Hydrogen in a lens-shaped cavity and an electric field

Hard paraboloids keep an electron to r + z < 3 and r − z < 8, with H = −½∇² − 1/r − 0.2z, in atomic units. Enclose E, the lowest level with L_z = 0, in the 3D continuum.

Bounds are rounded outwards (lower ones down, upper ones up), as are the least and greatest ratios before they are added. Gaps come from the printed numbers.

The cavity runs from z = −4 to 1.5, so the free atom gives E ≥ −0.5 − 0.3.

With ξ = r + z, η = r − z and ψ = f(ξ)g(η), r(H − ε)ψ/ψ = α(ξ) + β(η) − 1, where
  αf = −ξf″ − f′ + (−0.05ξ² − ½εξ)f,
  βg = −ηg″ − g′ + (0.05η² − ½εη)g.
For positive f and g that vanish at the wall, min α + min β ≥ 1 proves E ≥ ε, and max α + max β ≤ 1 proves E ≤ ε, since (H − ε)ψ/ψ then has one sign (Barta). Put ξ = 3t in f and η = 8t in g, with derivatives in t from now on. When a quotient's numerator and denominator are expanded in t^j(1 − t)^(n − j), it is a weighted mean of the ratios of their coefficients.

At ε = −0.4:
  3αf = −t f″ − f′ + (1.8t − 1.35t²)f, and a finite α needs f″(1) = −f′(1),
  f = (1 − t)(7 − 5t + 3t² − t³) = 7 − 12t + 8t² − 4t³ + t⁴,
  α = (12 − 7.4t − 2.45t² + 12.15t³ − 5.85t⁴ + 1.35t⁵)/[3(7 − 5t + 3t² − t³)],
  with ratios 12/21 ≈ 0.5714, 52.6/90 ≈ 0.5844, 87.95/159 ≈ 0.5531, 80.4/144 ≈ 0.5583, 41.5/66 ≈ 0.6288, 9.8/12 ≈ 0.8167.
  βg = −0.125t g″ − 0.125g′ + (1.6t + 3.2t²)g, and a finite β needs g″(1) = −g′(1),
  g = (1 − t)(31 − 87t + 102t² − 58t³ + 14t⁴) = 31 − 118t + 189t² − 160t³ + 72t⁴ − 14t⁵,
  β = (14.75 − 30.15t + 60.25t² − 158.95t³ + 233.6t⁴ − 163.2t⁵ + 44.8t⁶)/(31 − 87t + 102t² − 58t³ + 14t⁴),
  with ratios 14.75/31 ≈ 0.4758, 58.35/99 ≈ 0.5894, 130.75/132 ≈ 0.9905, 75.55/100 ≈ 0.7555, 38/47 ≈ 0.8085, 5.9/13 ≈ 0.4538, 1.1/2 ≈ 0.5500.
Since 0.553 + 0.453 > 1, E ≥ −0.4.

At ε = −0.1:
  αf = −(1/3)t f″ − (1/3)f′ + (0.15t − 0.45t²)f,
  f = (1 − t)(3 − t) = 3 − 4t + t²,
  α = (4/3 + 0.45t − 1.5t² + 0.45t³)/(3 − t),
  with ratios (4/3)/3 ≈ 0.4444, 4.45/8 ≈ 0.5563, 3.4/7 ≈ 0.4857, (11/15)/2 ≈ 0.3667.
  βg = −0.125t g″ − 0.125g′ + (0.4t + 3.2t²)g,
  g = (1 − t)(40 − 92t + 73t² + 2t³ − 35t⁴ + 18t⁵ − 2t⁶) = 40 − 132t + 165t² − 71t³ − 37t⁴ + 53t⁵ − 20t⁶ + 2t⁷,
  β = (16.5 − 50t + 105.075t² − 177.325t³ + 156.65t⁴ + 4.65t⁵ − 104.8t⁶ + 56.8t⁷ − 6.4t⁸)/(40 − 92t + 73t² + 2t³ − 35t⁴ + 18t⁵ − 2t⁶),
  with ratios 16.5/40 ≈ 0.4125, 82/228 ≈ 0.3596, 217.075/549 ≈ 0.3954, 327.125/748 ≈ 0.4373, 251.15/650 ≈ 0.3864, 133.5/378 ≈ 0.3532, 63.925/145 ≈ 0.4409, 13.575/34 ≈ 0.3993, 1.15/4 ≈ 0.2875.
Since 0.557 + 0.441 < 1, E ≤ −0.1.

Polynomials fitted to flatten α and β do better, and are checked exactly. Numerical solutions guide the fits and each ε. The ranges are taken at ε ≈ E, and gaps are relative to the free level's binding 1/2. Degrees 2, 3 and 4 gave no enclosure.
degree | range of α | range of β | lower | upper | relative gap | seconds
6 | 2.4e-4 | 0.018 | −0.263 | −0.235 | 0.056 | 0.2
8 | 1.2e-6 | 5.5e-4 | −0.25408 | −0.25335 | 0.0015 | 0.2
11 | 4.1e-10 | 3.6e-6 | −0.2537371 | −0.2537324 | 9.4e-6 | 0.2
15 | 4.4e-15 | 2.0e-9 | −0.2537346070 | −0.2537346043 | 5.4e-9 | 0.3
α and β approach the separation constants 0.5290 and 0.4710 (uncertified).

Varying the limit on r + z:
limit on r + z | lower | upper
2.1 | 0.01923 | 0.01924
2.7 | −0.18507 | −0.18506
3 | −0.25374 | −0.25373
4.2 | −0.41219 | −0.41218